Free energy of a spin-1 Heisenberg cluster of six sites

Quantum spins a, b, c, d, e, f of size 1 have H = ΣJ S·S′ = a·b + a·c + b·d + b·f + c·d + c·f − (a·d + b·c + e·f). With ħ and Boltzmann's constant 1, bound F = −T ln Z at T = 1.

Bounds are rounded outwards (lower ones down, upper ones up), and the gaps between them come from the printed numbers.

There are 3⁶ = 729 states. With X = S(S + 1) = 2, the means mₙ of Hⁿ over them are m₁ = 0, m₂ = ΣJ²XX′/3 = (6×2² + 3×2²)/3 = 12 and, with five triangles, abc, abd, acd, bcd and bcf, m₃ = (2/3)ΣΠ(JX) − ΣJ³XX′/6 = (2/3)(−5×8) − 12/6 = −86/3. Exact integer traces give the next ones as 1352/3, −8030/3, 263048/9, −19828970/81.

Adding angular momenta, b·(a + d + f) ≥ −4, c·(a + d + f) ≥ −4, −a·d ≥ −1, −b·c ≥ −1 and −e·f ≥ −1, so H ≥ −11. Likewise b·(a + d + f) ≤ 3, c·(a + d + f) ≤ 3, −a·d ≤ 2, −b·c ≤ 2 and −e·f ≤ 2, so H ≤ 12.

Z/729 is the mean over the spectrum of φ(x) = exp(−x), whose derivatives alternate in sign. A Gauss, Radau or Lobatto rule replaces the spectrum by a few weighted nodes with the same first K moments. It fixes none, one or both of those two ends as nodes, and the others are the roots of an orthogonal polynomial. By Hermite's remainder it overestimates Z if it has a node at −11, and otherwise underestimates it.
K = 2: Radau gives (12/133) φ(−11) + (121/133) φ(12/11) ≈ 5402 + 0.3, so F ≥ −15.187.
   Radau gives (12/13) φ(−1) + (1/13) φ(12) ≈ 2.509 + 5×10⁻⁷, so F ≤ −7.511.
K = 3: Lobatto gives 0.0616066 φ(−11) + 0.9076 φ(61/180) + 0.03084 φ(12) ≈ 3688.6 + 0.6 + 2×10⁻⁷, so F ≥ −14.805.
   Gauss, from the roots of 18x² + 43x − 216, gives 0.33701 φ(−4.8587) + 0.6630 φ(2.470) ≈ 43.43 + 0.06, so F ≤ −10.364.
K = 4: Radau, from the roots of 4467x² − 1119x − 40742, gives 0.025117 φ(−11) + 0.4619 φ(−2.897) + 0.51295 φ(3.148) ≈ 1503.9 + 8.4 + 0.02, so F ≥ −13.914.
   Radau, from the roots of 4338x² + 16794x − 45625, gives 0.25482 φ(−5.7125) + 0.7369 φ(1.841) + 0.008239 φ(12) ≈ 77.12 + 0.12 + 5×10⁻⁸, so F ≤ −10.938.
K = 5: Lobatto, from the roots of 294539x² + 278377x − 2805734, gives 0.02022 φ(−11) + 0.3845 φ(−3.595) + 0.5923 φ(2.650) + 0.002949 φ(12) ≈ 1211 + 14 + 0.04 + 2×10⁻⁸, so F ≥ −13.703.
   Gauss, from the roots of x³ + 5.2735x² − 24.958x − 34.616, gives 0.097160 φ(−7.8826) + 0.53486 φ(−1.164) + 0.36798 φ(3.773) ≈ 257.5 + 1.7 + 0.008, so F ≤ −12.149.
K = 6: Radau, from the roots of x³ + 1.5498x² − 24.025x − 0.65294, gives 0.012186 φ(−11) + 0.1741 φ(−5.726) + 0.5411 φ(−0.02713) + 0.2726 φ(4.203) ≈ 729.6 + 53.4 + 0.6 + 0.004, so F ≥ −13.256.
   Radau, from the roots of x³ + 6.79498x² − 19.0676x − 50.6176, gives 0.075988 φ(−8.3523) + 0.4800 φ(−1.803) + 0.4431 φ(3.361) + 0.0009293 φ(12) ≈ 322.2 + 2.9 + 0.02 + 6×10⁻⁹, so F ≤ −12.375.

Twenty traces took 0.4 s. Gaps are relative to −T ln 729 − F, which is 6.36 at the last row's midpoint, and some odd K are skipped.
K | F ≥ | F ≤ | gap
6 | −13.256 | −12.375 | 14%
7 | −13.166 | −12.767 | 6.3%
8 | −13.013 | −12.829 | 2.9%
9 | −12.989 | −12.918 | 1.1%
10 | −12.957 | −12.930 | 0.42%
12 | −12.9484 | −12.9455 | 0.046%
14 | −12.94737 | −12.94715 | 0.0035%
16 | −12.947274 | −12.947261 | 0.00020%
17 | −12.9472711 | −12.9472680 | 4.9×10⁻⁵%
For the lower bound at K = 6, the bond-by-bond floor −15 gives −14.875, and the floor −10.82 from a certified diagonalization gives −13.199.

The susceptibility has χT = tr M²e^(−H/T)/Z, with M = ΣSᶻ. The same rules bound that trace, on the spectrum weighted by M², and it is divided by the opposite bound on Z. The mean of M² over all states is ΣX/3 = 4, that of M²H is (2/9)ΣJXX′ = 8/3, and higher powers of H give 364/9, −712/27, 31844/27, −1196392/243. With K = 12:
T | F ≥ | F ≤ | χT ≥ | χT ≤
4 | −28.143 | −28.142 | 3.161 | 3.162
2 | −16.917 | −16.916 | 2.431 | 2.432
1 | −12.949 | −12.945 | 1.97 | 2.00
1/2 | −11.72 | −11.64 | 1.64 | 2.20
1/4 | −11.33 | −11.10 | 0.72 | 4.75